Particular solutions in a notched hexagon

The vertices are A(0, 0), B(6, 0), C(6, 2), D(4, 1), E(3, 2) and F(0, 1), anticlockwise. Enclose the lowest eigenvalues of the continuum −∇² with hard walls.

Bounds are rounded outwards (lower ones down, upper ones up), and the relative error ε is rounded up.

In polar coordinates about a corner, with θ = 0 on the next side and continuous across the polygon, write [ν] = J_ν(2.04r) sin νθ. If ν is a multiple of 180°/angle, this vanishes on both adjacent sides. The sum u of the terms below solves −∇²u = 2.04²u exactly, and is fitted to be small on the walls. Every fit starts from an accurate finite-element estimate of the level.

corner | angle | terms | r, θ at (2.4, 0.8) | value there
A | 90° | 1.01[2] − 1.11[4] | 2.530, 18.4° | −0.429
B | 90° | −1.18[2] + 0.76[4] | 3.688, 77.5° | 0.103
C | 63.43° | −0.57[2.838] | 3.795, −8.1° | −0.066
D | 251.57° | 0.59[0.716] + 0.75[1.431] + 1.46[2.147] − 0.03[2.862] − 0.34[3.578] + 0.29[4.293] | 1.612, 52.1° | 0.934
E | 116.57° | 1.68[1.544] + 0.44[3.088] + 0.01[4.633] | 1.342, 45.0° | 0.877
F | 108.43° | 1.42[1.660] + 0.89[3.320] | 2.408, 85.2° | −0.420

side | u at its midpoint, corner by corner | proved bound on its size along the side
AB | 0.053 + 0.321 + 0.152 − 0.464 = 0.062 | 0.085
BC | −0.204 + 0.189 + 0.341 − 0.314 = 0.012 | 0.040
CD | 0.210 − 0.346 + 0.027 + 0.088 = −0.021 | 0.022
DE | −0.073 + 0.012 + 0.112 − 0.023 = 0.028 | 0.034
EF | 0.275 + 0.015 − 0.038 − 0.228 = 0.024 | 0.041
FA | −0.026 + 0.013 + 0.078 − 0.107 = −0.042 | 0.044

On the disc of radius 0.8 about (2.4, 0.8), the angular mean of u is 0.999 J₀(2.04r), whose square integrates to 0.999²π×0.8²(J₀² + J₁²), with J₀ = 0.437 and J₁ = 0.573 at the rim. So ‖u‖ ≥ 1.02. Then ε = (wall maximum)√area/‖u‖ ≤ 0.085√9/1.02 ≤ 0.26, and Moler–Payne puts a level between 2.04²/(1 ± ε), in [3.30, 5.63]. It is λ₁, since finite elements prove λ₂ ≥ 6.57. Longer sums, with the wavenumber refitted, give:

terms | relative error ε | lower | upper | time
24 | 0.021 | 4.20 | 4.39 | 0.3 s
32 | 0.0039 | 4.274 | 4.309 | 0.4 s
40 | 0.0019 | 4.283 | 4.300 | 0.7 s
48 | 0.00057 | 4.2887 | 4.2937 | 0.5 s

With one corner left out and all 40 terms placed at the others, ε is 0.28 without D (ν = 0.716), 0.023 without E (ν = 1.544), 0.0029 without F (ν = 1.660), 0.0011 without A (ν = 2), 0.0011 without B (ν = 2) and 0.0011 without C (ν = 2.838).

Higher levels are enclosed in the same way, and numbered by finite-element bounds on their neighbours.

level | the one before ≤ | the next ≥ | ε, 48 terms | enclosure
2 | 4.30 | 7.05 | 0.0013 | 6.663 to 6.681
3 | 6.68 | 9.58 | 0.00078 | 7.146 to 7.158
4 | 7.16 | 11.7 | 0.0031 | 9.752 to 9.814